Weighted clusters for the spin-1/2 ring-exchange model on a bond-depleted simple cubic lattice, J = (1, 1, 1), K = −0.2

Spins 1/2 sit on an infinite simple cubic lattice with 4/9 of its bonds removed. Its 3D cell has six sites (A1 to A4, B1, B2), and A3(1,0,0) is A3 shifted by (1,0,0) cells. Each cell's ten bonds form three symmetry classes:
class 1, J₁ = 1: A1–A3, A1–A3(1,0,0), A2–A4, A2–A4(1,0,0) (making chains)
class 2, J₂ = 1: A1–B2, A2–B1, A3–B1(−1,0,−1), A4–B2(0,1,1) (making three-site paths)
class 3, J₃ = 1: A1–A2, A3–A4 (making dimers)
H = Σ J Sᵢ·Sⱼ + K Σ R counts each bond once, with K = −0.2 and ħ = 1. Each cell has a term R on the rings A1–A2–A4–A3 and A1–A2–A4(1,0,0)–A3(1,0,0). It is the cyclic permutation of the four spins plus its inverse. Bound the ground-state energy per site, e.

Bounds are rounded outwards (lower ones down, upper ones up). Unless stated otherwise, gaps and percentages come from the printed numbers.

Let c₁, c₂, c₃ be the means of ⟨S·S⟩ over each class and r that of ⟨R⟩ over the rings. Then e = (2/3)c₁ + (2/3)c₂ + (1/3)c₃ − (1/15)r. One bond has S·S = −3/4, 1/4 at total spin 0, 1, with levels −0.75, 0.25. R lies between −2 and 2. Term by term, e ≥ −(5/3) × 0.75 − (1/3) × 0.4 > −1.3834.

Any state bounds e from above. These repeat a unit along the given cell vectors, perhaps with commuting or disjoint gates on top, so that interval arithmetic can evaluate them on the infinite lattice.
optimized unit | repeated by | e ≤
six unentangled spins | (1,0,0) (0,1,0) (0,0,1) | −0.4166
one 16-site and one 8-site cluster | (1,2,1) (1,−1,0) (0,1,−1) | −0.5515
one 12-site cluster joined by three 4-site gates | (1,1,0) (1,−1,0) (0,1,1) | −0.5925

For Anderson's cluster bound, spread one cell's total couplings, 4 for c₁, 4 for c₂, 2 for c₃ and −0.4 for r, over the matching terms in a cluster, to make an operator W. Averaged over its symmetry copies, ⟨W⟩ = 6e in the ground state, so e ≥ λ/6 for its lowest eigenvalue λ. The weights can be tuned, and other terms added with weights that cancel over equivalent places, since neither changes that average. These are five of 38 clusters tried with tuned weights, each the best trade-off of bound and simplicity in its size range, except IV, picked as a weaker contrast:
I, a class-3 bond with its six neighbours: A1, A2, B1, B2, A3, A4, A3(1,0,0), A4(1,0,0)
II, a class-3 bond with its six neighbours and two further sites: A1, A2, B1, B2, A3(1,0,1), A4(0,−1,−1), A3, A4, A3(1,0,0), A4(1,0,0)
III, A1 with its four neighbours and eight further sites: A1, A2, B2, A4(0,−1,−1), B1, A3, A3(1,0,0), A4, A4(1,0,0), A1(1,0,0), A1(−1,0,0), B1(0,0,−1), B1(−1,0,−1)
IV, B1 with its two neighbours and ten further sites: B1, A2, A3(1,0,1), A1, A4(1,0,1), A4, A1(0,0,1), A4(1,0,0), A1(1,0,1), A3, A2(0,0,1), A3(1,0,0), A2(1,0,1)
V, a square with its eight neighbours and four further sites: A1, A2, A4, A3, A1(−1,0,0), A2(−1,0,0), A3(1,0,0), A4(1,0,0), B1, B2, B1(−1,0,−1), B2(0,1,1), A1(1,0,0), A2(1,0,0), A3(−1,0,0), A4(−1,0,0)

The table has certified lower bounds on e, with the number of free weights in brackets. The gap is from a row's best bound to the best trial state's energy, relative to 0.5758, that state's depth below the infinite-temperature energy −1/60.
cluster | sites | bonds by class | equal weights | tuned weights | added pair terms | added four-site terms | gap | seconds
I | 8 | 4+2+3 | −0.7431 | −0.6688 (1) | none free | none free | 13% | 0.3
II | 10 | 4+4+3 | −0.7988 | −0.6584 (2) | none free | none free | 11% | 0.3
III | 13 | 6+5+3 | −0.6712 | −0.6404 (6) | −0.6275 (20) | not run | 6.1% | 2
IV | 13 | 8+2+6 | −0.7317 | −0.6505 (2) | −0.6446 (4) | not run | 9.0% | 0.8
V | 16 | 10+4+6 | −0.8214 | −0.6497 (6) | −0.6413 (16) | not run | 8.5% | 21
On III, tuned weights close 39% of the gap from −0.6712 and added pair terms 16%. The 13 sites of III beat the 16 of V by 0.0138.

Number the sites of III from 1 to 13. Each row's terms share its weight evenly.
for | terms | equal weight | mean in a ground state of that W | tuned weight
c₁ | 1–6, 1–7 | 4/3 | −0.299 | 2.8
c₁ | 2–8, 2–9 | 4/3 | −0.344 | 0.5
c₁ | 6–11, 7–10 | 4/3 | −0.328 | 0.7
c₂ | 1–3 | 0.8 | −0.212 | 1.9
c₂ | 2–5 | 0.8 | −0.335 | 0.7
c₂ | 3–4 | 0.8 | −0.683 | 0.4
c₂ | 6–13, 7–12 | 1.6 | −0.384 | 1
c₃ | 1–2 | 2/3 | −0.385 | 1.6
c₃ | 6–8, 7–9 | 4/3 | −0.408 | 0.4
r | 1–2–8–6, 1–2–9–7 | −0.4 | 0.830 | −0.4
Equal weights let c₂ be −0.683 on 3–4 but −0.212 on the equivalent 1–3. Tuning gives these two terms the weights 0.40 and 1.9, and both means become −0.408 in a mixture of the tuned W's lowest states. For total Sᶻ = 1/2, 3/2, 5/2, 7/2, 9/2, W's lowest levels are −3.8429, −3.8429, −3.8429, −3.2498, −2.4148, and no other sector goes below the least of them. With these rounded weights, interval Cholesky factorization proves W ≥ −3.8430, so e ≥ −0.6405. The table's −0.6404 comes from a separate certificate, with the weights tuned to seven decimals.

That optimum still tells apart operators that the lattice makes equivalent. Added terms equalize the sets (a), (b) and (c) in turn, each the best of up to four tried, using seven of the 14 further free weights.
set | added terms | mean just before its turn | weight
(a) | S·S on 1–12, 1–13 | 0.167 | −1.229
(a) | S·S on 3–6, 3–7 | 0.196 | 0.164
(a) | S·S on 5–8, 5–9 | 0.224 | 0.666
(a) | S·S on 10–12, 11–13 | 0.245 | 0.399
(b) | S·S on 1–10, 1–11 | 0.139 | −0.36
(b) | S·S on 6–7 | 0.169 | 0.221
(b) | S·S on 8–9 | 0.209 | 0.139
(c) | S·S on 1–5 | 0.186 | −0.177
(c) | S·S on 2–3 | 0.191 | −0.102
(c) | S·S on 8–13, 9–12 | 0.208 | 0.279
The ten earlier weights are now 2.365, 1.076, 0.559, 1.936, 0.945, 0.404, 0.715, 1.85, 0.15, −0.4. With this rounding, W ≥ −3.7722, so e ≥ −0.6287, a gain of 0.0118. With unrounded weights, the three steps bring 74%, 21% and 4% of the gain (99% in all, owing to rounding). The table's −0.6275 comes from a separate certificate, with all 20 free weights tuned to seven decimals.

The best lower bound is the table's entry for III with added pair terms, whose certificate isn't printed. So −0.6275 ≤ e ≤ −0.5925, which is 0.1759 to 0.2109 below the unentangled state's −0.4166. Diagonalizing 18 sites with periods (2,−1,0) (1,1,0) (1,0,1) gives an uncertified −0.6226.
uncertified mean | optimum of cluster III | best trial state | difference × coefficient in e
c₁ | −0.2973 | −0.2964 | 0.0006
c₂ | −0.3998 | −0.3496 | 0.0335
c₃ | −0.3650 | −0.3813 | −0.0054
r | 0.6149 | 0.5220 | 0.0062
The last column adds up to 0.0349, which differs from cluster III's gap of 0.0350 owing to rounding.

Retuning cluster III, without added terms, at other values of K gives these bounds, beside its uncertified means:
K | e ≥ | c₁ | c₂ | c₃ | r
−0.8 | −0.8366 | −0.29 | −0.24 | −0.48 | 1.22
−0.6 | −0.7594 | −0.29 | −0.29 | −0.45 | 1.09
−0.4 | −0.6925 | −0.30 | −0.35 | −0.41 | 0.91
0 | −0.6105 | −0.31 | −0.45 | −0.32 | 0.22
0.2 | −0.6150 | −0.30 | −0.45 | −0.27 | −0.37
0.6 | −0.7255 | −0.24 | −0.40 | −0.21 | −1.15
Used as a trial state at another K, the original ground state has energy e + ((1/3)r)(K + 0.2), which can't be below that row's bound. Since e ≤ −0.5925, K = 0.2 gives r ≥ (−0.6150 + 0.5925)/(2/15) ≥ −0.169 and K = −0.8 gives r ≤ (−0.8366 + 0.5925)/(−0.2) ≤ 1.221.